Ising model on the NbO net, with J₁, J₂, J₃, W and h

The infinite NbO net consists of the integer points (x, y, z) with one or two odd coordinates, with metric R² = x² + y² + z². Each site has a spin σ = ±1, and H = Σ J σᵢσⱼ + Σ W σᵢσⱼσₖ − Σ h σᵢ, counting each pair once, with couplings labelled by symmetry class. W acts on every image of the equilateral triangle (1,0,0), (0,1,0), (0,0,1) (8/3 per site).

class | R² | example | pairs per site
1 | 1 | (1,0,0) to (1,1,0) | 2
2 | 2 | (1,0,0) to (0,1,0) | 4
3 | 3 | (1,1,0) to (0,0,1) | 4

Bound the ground-state energy per site, E₀, for (J₁, J₂, J₃, W, h) = (−6, 2, 1, −1, 2), (−4, 1, 1, 1, 1) and (5, 1, 1, 1, 32).

With spatial averages M = ⟨σ⟩, C = ⟨σᵢσⱼ⟩ and T = ⟨σᵢσⱼσₖ⟩, the energy per site is E = 2J₁C₁ + 4J₂C₂ + 4J₃C₃ + (8/3)WT − hM. An inequality that holds in every state of a small cluster can be averaged over all the cluster's symmetry images. That makes it a linear constraint on these moments in any configuration, periodic or not. Below, a, b, c, … are the values on a cluster's sites, in order, and brackets give the classes of their pairs. Each step adds a constraint that the last optimum violates, and minimizes E again. The steps were picked from a wider search, with the final certificate known.

For (−6, 2, 1, −1, 2), E = −2M − 12C₁ + 8C₂ + 4C₃ − (8/3)T. Term by term, E ≥ −86/3 at the moments (M, C₁, C₂, C₃, T) = (1, 1, −1, −1, 1).
On the pair a (1,1,0), b (0,0,1) [in class 3], L₁ = ⟨(1−a)(1−b)⟩ = 1 − 2M + C₃ ≥ 0. It was −2 at the last optimum; now linear programming gives E ≥ −80/3 at (0, 1, −1, −1, 1).
On the right triangle a (1,0,0), b (0,1,0), c (1,1,0) [ac, bc in class 1; ab in 2], ⟨(a+b−c)²⟩ = 3 − 4C₁ + 2C₂ ≥ 1, as the sum is odd, so L₂ = 1 − 2C₁ + C₂ ≥ 0. It was −2; now E ≥ −44/3 at (0, 0, −1, −1, 1).
On (1,0,0), (0,1,0), (0,0,1) [all pairs in class 2], (a+b+c)² ≥ 1 gives L₃ = 1 + 3C₂ ≥ 0. It was −2; now E ≥ −40/3 at (0, 1/3, −1/3, −1, 1).
On (1,0,0), (0,1,0), (0,0,1) [all pairs in class 2; abc in T], L₄ = ⟨(1−a)(1−b)(1−c)⟩ = 1 − 3M + 3C₂ − T ≥ 0. It was −1; now E ≥ −38/3 at (0, 1/2, 0, −1, 1).
On (1,0,0), (1,1,0), (0,0,1) [ab in 1; ac in 2; bc in 3], (b+c−a)² ≥ 1 gives L₅ = 1 − C₁ − C₂ + C₃ ≥ 0. It was −1/2, but (−1/3, 1/3, −1/3, −1, 1) still reaches −38/3.
On the sites of L₁, L₆ = ⟨(1+a)(1+b)⟩ = 1 + 2M + C₃ ≥ 0. It was −2/3; now E ≥ −242/21 at (−1/7, 3/7, −1/7, −5/7, 1).
On the tetrahedron a (1,0,0), b (0,1,0), c (1,1,0), d (0,0,1), add these lines, whose means follow the arrows:
  2c + d − (a + b) → M
  −2(ac + bc) → −4C₁
  ab − (ad + bd) → −C₂
  2cd → 2C₃
  −abd → −T
Over 2⁴ states the least sum is −3, so L₇ = 3 + M − 4C₁ − C₂ + 2C₃ − T ≥ 0. It was −8/7; now E ≥ −32/3 at (0, 1/3, −1/3, −1, 0).
The certificate is E + 32/3 = 3L₂ + L₃ + (7/6)L₄ + (3/2)L₇ + (1 + C₃), in which no term is negative. From above, a search of periodic cells suggests σ = −1 only where y ≡ 0 mod 2 (6-site cell). Per cell 4 of 12, 16 of 24 and 24 of 24 pairs are antiparallel, which matches the optimum, so E₀ = −32/3.
Relative to the ordering energy (a uniformly random configuration’s energy minus this one’s), 32/3, the gap went 169%, 150%, 38%, 25%, 19%, 19%, 8.0%, 0, and dropping one constraint reopens it to 31% (L₂), 14% (L₄) or 8.0% (L₇). Dropping just L₃ costs nothing. For general couplings the multipliers are (8W + h − 2J₁)/2 on L₂, (2J₁ + 8J₂ − 8W − 3h)/6 on L₃, (3h − 8W)/12 on L₄, (−8W − h)/4 on L₇ and (8J₃ + 8W + h)/2 on (1 + C₃). Varying h alone, the proof holds for 0 ≤ h ≤ 4.

For (−4, 1, 1, 1, 1), E = −M − 8C₁ + 4C₂ + 4C₃ + (8/3)T. With L₁ to L₇, E ≥ −32/3 at (0, 1/3, −1/3, −1, −1).
On the sites of L₄, L₈ = ⟨(1+a)(1+b)(1+c)⟩ = 1 + 3M + 3C₂ + T ≥ 0. It was −1; now E ≥ −29/3 at (1/7, 3/7, −1/7, −5/7, −1).
On the sites of L₇, add:
  a + b − d − 2c → −M
  −2(ac + bc) → −4C₁
  ab − (ad + bd) → −C₂
  2cd → 2C₃
  abd → T
Over 2⁴ states the least sum is −3, so L₉ = 3 − M − 4C₁ − C₂ + 2C₃ + T ≥ 0. It was −8/7; now E ≥ −25/3 at (1/3, 1/3, −1/3, −1/3, −1).
The certificate is E + 25/3 = (5/3)L₁ + (5/3)L₂ + (7/6)L₈ + (7/6)L₉ + (1/3)(1 + T). Take σ = −1 only at (0,0,1), (0,1,1), with periods (2,0,0), (0,2,0), (0,0,2) (6-site cell). Per cell 4 of 12, 16 of 24 and 16 of 24 pairs are antiparallel, which matches the optimum, so E₀ = −25/3.
Relative to the ordering energy, 25/3, the gap went 28%, 16%, 0, and dropping one constraint reopens it to 6.4% (L₈) or 16% (L₉). Dropping just L₁ or L₂ costs nothing. The simpler choice of σ = −1 everywhere has moments (−1, 1, 1, 1, −1), so the certificate's nonzero term is L₁ = 4, and it lies (5/3)·4 = 20/3 above the lower bound.

For (5, 1, 1, 1, 32), E = −32M + 10C₁ + 4C₂ + 4C₃ + (8/3)T. With L₁ to L₉, E ≥ −118/3 at (1, −1, 1/3, 1, −1).
On (1,0,0), (1,1,0) [in class 1], L₁₀ = ⟨(1−a)(1−b)⟩ = 1 − 2M + C₁ ≥ 0. It was −2; now E ≥ −58/3 at (7/9, 5/9, 1/9, 5/9, −1).
On (1,0,0), (0,1,0) [in class 2], L₁₁ = ⟨(1−a)(1−b)⟩ = 1 − 2M + C₂ ≥ 0. It was −4/9, but (1/3, −1/3, −1/3, −1/3, −1) still reaches −58/3.
On the rectangle a (0,1,0), b (1,1,0), c (0,0,1), d (1,0,1) [ab, cd in 1; ac, bd in 2; ad, bc in 3], ⟨(a+b+c+d−1)²⟩ = 5 − 8M + 4C₁ + 4C₂ + 4C₃ ≥ 1, so L₁₂ = 1 − 2M + C₁ + C₂ + C₃ ≥ 0. It was −2/3; now E ≥ −56/3 at (1/2, 0, 0, 0, −1).
On (1,0,0), (0,1,0), (0,0,1), add:
  −(a + b + c) → −3M
  −(ab + ac + bc) → −3C₂
  3abc → 3T
Over 2³ states the least sum is −3, so L₁₃ = 1 − M − C₂ + T ≥ 0. It was −1/2; now E ≥ −52/3 at (1/2, 0, 0, 0, −1/2).
On a (1,0,0), b (0,1,0), c (1,1,0), d (0,0,1), e (1,0,1) [ac, ae, bc, de in 1; ab, ad, bd, ce in 2; be, cd in 3], ⟨(a+b+c+d+e−2)²⟩ = 9 − 20M + 8C₁ + 8C₂ + 4C₃ ≥ 1, so L₁₄ = 2 − 5M + 2C₁ + 2C₂ + C₃ ≥ 0. It was −1/2; now E ≥ −242/15 at (3/5, 1/5, 1/5, 1/5, −1/5).
On the octahedron a (1,0,0), b (0,1,0), c (1,1,0), d (0,0,1), e (1,0,1), f (0,1,1) [ac, ae, bc, bf, de, df in 1; ab, ad, bd, ce, cf, ef in 2; af, be, cd in 3], ⟨(a+b+c+d+e+f−3)²⟩ = 15 − 36M + 12C₁ + 12C₂ + 6C₃ ≥ 1, so L₁₅ = 7 − 18M + 6C₁ + 6C₂ + 3C₃ ≥ 0. It was −4/5; now E ≥ −46/3 at (2/3, 1/3, 1/3, 1/3, 0).
The certificate is E + 46/3 = L₁ + 4L₁₀ + (2/3)L₁₁ + (8/3)L₁₃ + L₁₅. Take σ = −1 only at (0,0,1), with periods (2,0,0), (0,2,0), (0,0,2) (6-site cell). Per cell 4 of 12, 8 of 24 and 8 of 24 pairs are antiparallel, which matches the optimum, so E₀ = −46/3.
Relative to the ordering energy, 46/3, the gap went 157%, 26%, 26%, 22%, 13%, 5.2%, 0, and dropping one constraint reopens it to 2.9% (L₁), 19% (L₁₀), 17% (L₁₃) or 5.2% (L₁₅). Dropping just L₁₁ costs nothing. For general couplings the multipliers are (8J₃ + h − 4J₁ − 8J₂ − 8W)/4 on L₁, (h − 8J₂ − 8J₃ − 8W)/2 on L₁₀, (3h − 12J₁ − 24J₃ − 8W)/6 on L₁₁, 8W/3 on L₁₃ and (4J₁ + 8J₂ + 8J₃ + 8W − h)/12 on L₁₅. Varying h alone, the proof holds for 92/3 ≤ h ≤ 44. Above 44 the structure is beaten by σ = +1 everywhere, with moments (1, 1, 1, 1, 1).

The searches whose results were kept took 0.7 s.